Shooting with a truncated series for a quadratic-plus-quartic potential in five dimensions

(a) A particle in five dimensions has H = −∇² + V with V = r⁴/10 + 4r² (ħ²/2m = 1). E₀ is its lowest energy with angular momentum ℓ = 1. Enclose E₀ with a few terms of a Taylor series.
(b) As in (a), with ℓ = 2.
(c) As in (a), with ℓ = 3.

Bounds are rounded outwards (lower ones down, upper ones up). Gaps and percentages come from the rounded numbers as printed.

(a) Writing ψ = rYf(r), with Y a spherical harmonic, makes f a radial function in 7 dimensions, with ∇²f = f″ + 6f′/r and weight r⁶.

Solve (H − E)Pφ = 0 by a series P = Σcₙrⁿ with c₀ = 1, and cut it off, leaving (H − E)Pφ = Rφ. If P > 0 and R ≥ 0, Barta's inequality gives E₀ ≥ E. If R ≤ 0 up to a first zero of P, then Pφ cut off there is a trial state, and E₀ ≤ E.

With E = 143/10 and φ = e^(−5r²/4), n(n + 5)cₙ = (5n − 34/5)cₙ₋₂ − (9/4)cₙ₋₄ + (1/10)cₙ₋₆. So c₂ = (16/5)/14 = 8/35 and c₄ = (528/175 − 9/4)/36 = 179/8400. Stopping there,
  P = 179r⁴/8400 + 8r²/35 + 1 > 0
  R = 179r⁸/84000 − 281r⁶/11200 + 841r⁴/10500 = (179/84000)r⁴(r² − 6)² + 27r⁶/56000 + 71r⁴/21000 ≥ 0
so E₀ ≥ 143/10 = 14.3.

With E = 29/2 and φ = e^(−r²), n(n + 5)cₙ = (4n − 17/2)cₙ₋₂ + (1/10)cₙ₋₆. So c₂ = (−1/2)/14 = −1/28 and c₄ = (−15/56)/36 = −5/672. Stopping there,
  P(4) = 1 − 4/7 − 40/21 < 0
  −R = r⁸/1344 + r⁶/280 + 103r⁴/6720 ≥ 0 up to r = 4
so E₀ ≤ 29/2 = 14.5.

So 14.300 ≤ E₀ ≤ 14.500, a gap of 1.4% of the height above the bottom of the well. Numerically (uncertified) E₀ ≈ 14.3729. On the same scale the lower bound misses it by 0.51%, and the upper by 0.88%.

(b) Writing ψ = r²Yf(r), with Y a spherical harmonic, makes f a radial function in 9 dimensions, with ∇²f = f″ + 8f′/r and weight r⁸.

With E = 37/2 and φ = e^(−5r²/4), n(n + 7)cₙ = (5n − 6)cₙ₋₂ − (9/4)cₙ₋₄ + (1/10)cₙ₋₆. So c₂ = 4/18 = 2/9 and c₄ = (28/9 − 9/4)/44 = 31/1584. Stopping there,
  P = 31r⁴/1584 + 2r²/9 + 1 > 0
  R = 31r⁸/15840 − 691r⁶/31680 + 23r⁴/330 = (31/15840)r⁴(r² − 691/124)² + 6373r⁴/714240 ≥ 0
so E₀ ≥ 37/2 = 18.5.

With E = 56/3 and φ = e^(−r²), n(n + 7)cₙ = (4n − 26/3)cₙ₋₂ + (1/10)cₙ₋₆. So c₂ = (−2/3)/18 = −1/27, c₄ = (−22/81)/44 = −1/162 and c₆ = (−23/243 + 1/10)/78 = 1/14580. Stopping there,
  P(4) = 1 − 16/27 − 128/81 + 1024/3645 < 0
  −R = −r¹⁰/145800 + r⁸/1620 + 23r⁶/10935 = r⁸(1/1620 − r²/145800) + 23r⁶/10935 ≥ 0 up to r = 4
so E₀ ≤ 56/3 < 18.667.

So 18.500 ≤ E₀ ≤ 18.667, a gap of 0.90% of the height above the bottom of the well. Numerically (uncertified) E₀ ≈ 18.5798. On the same scale the lower bound misses it by 0.43%, and the upper by 0.47%.

(c) Writing ψ = r³Yf(r), with Y a spherical harmonic, makes f a radial function in 11 dimensions, with ∇²f = f″ + 10f′/r and weight r¹⁰.

With E = 227/10 and φ = e^(−5r²/4), n(n + 9)cₙ = (5n − 26/5)cₙ₋₂ − (9/4)cₙ₋₄ + (1/10)cₙ₋₆. So c₂ = (24/5)/22 = 12/55 and c₄ = (888/275 − 9/4)/52 = 1077/57200. Stopping there,
  P = 1077r⁴/57200 + 12r²/55 + 1 > 0
  R = 1077r⁸/572000 − 4701r⁶/228800 + 5437r⁴/71500 = (1077/572000)r⁴(r² − 6)² + 213r⁶/104000 + 1181r⁴/143000 ≥ 0
so E₀ ≥ 227/10 = 22.7.

With E = 116/5 and φ = e^(−r²), n(n + 9)cₙ = (4n − 46/5)cₙ₋₂ + (1/10)cₙ₋₆. So c₂ = (−6/5)/22 = −3/55 and c₄ = (−102/275)/52 = −51/7150. Stopping there,
  P(4) = 1 − 48/55 − 6528/3575 < 0
  −R = 51r⁸/71500 + 3r⁶/550 + 199r⁴/35750 ≥ 0 up to r = 4
so E₀ ≤ 116/5 = 23.2.

So 22.70 ≤ E₀ ≤ 23.20, a gap of 2.2% of the height above the bottom of the well. Numerically (uncertified) E₀ ≈ 22.829. On the same scale the lower bound misses it by 0.57%, and the upper by 1.6%.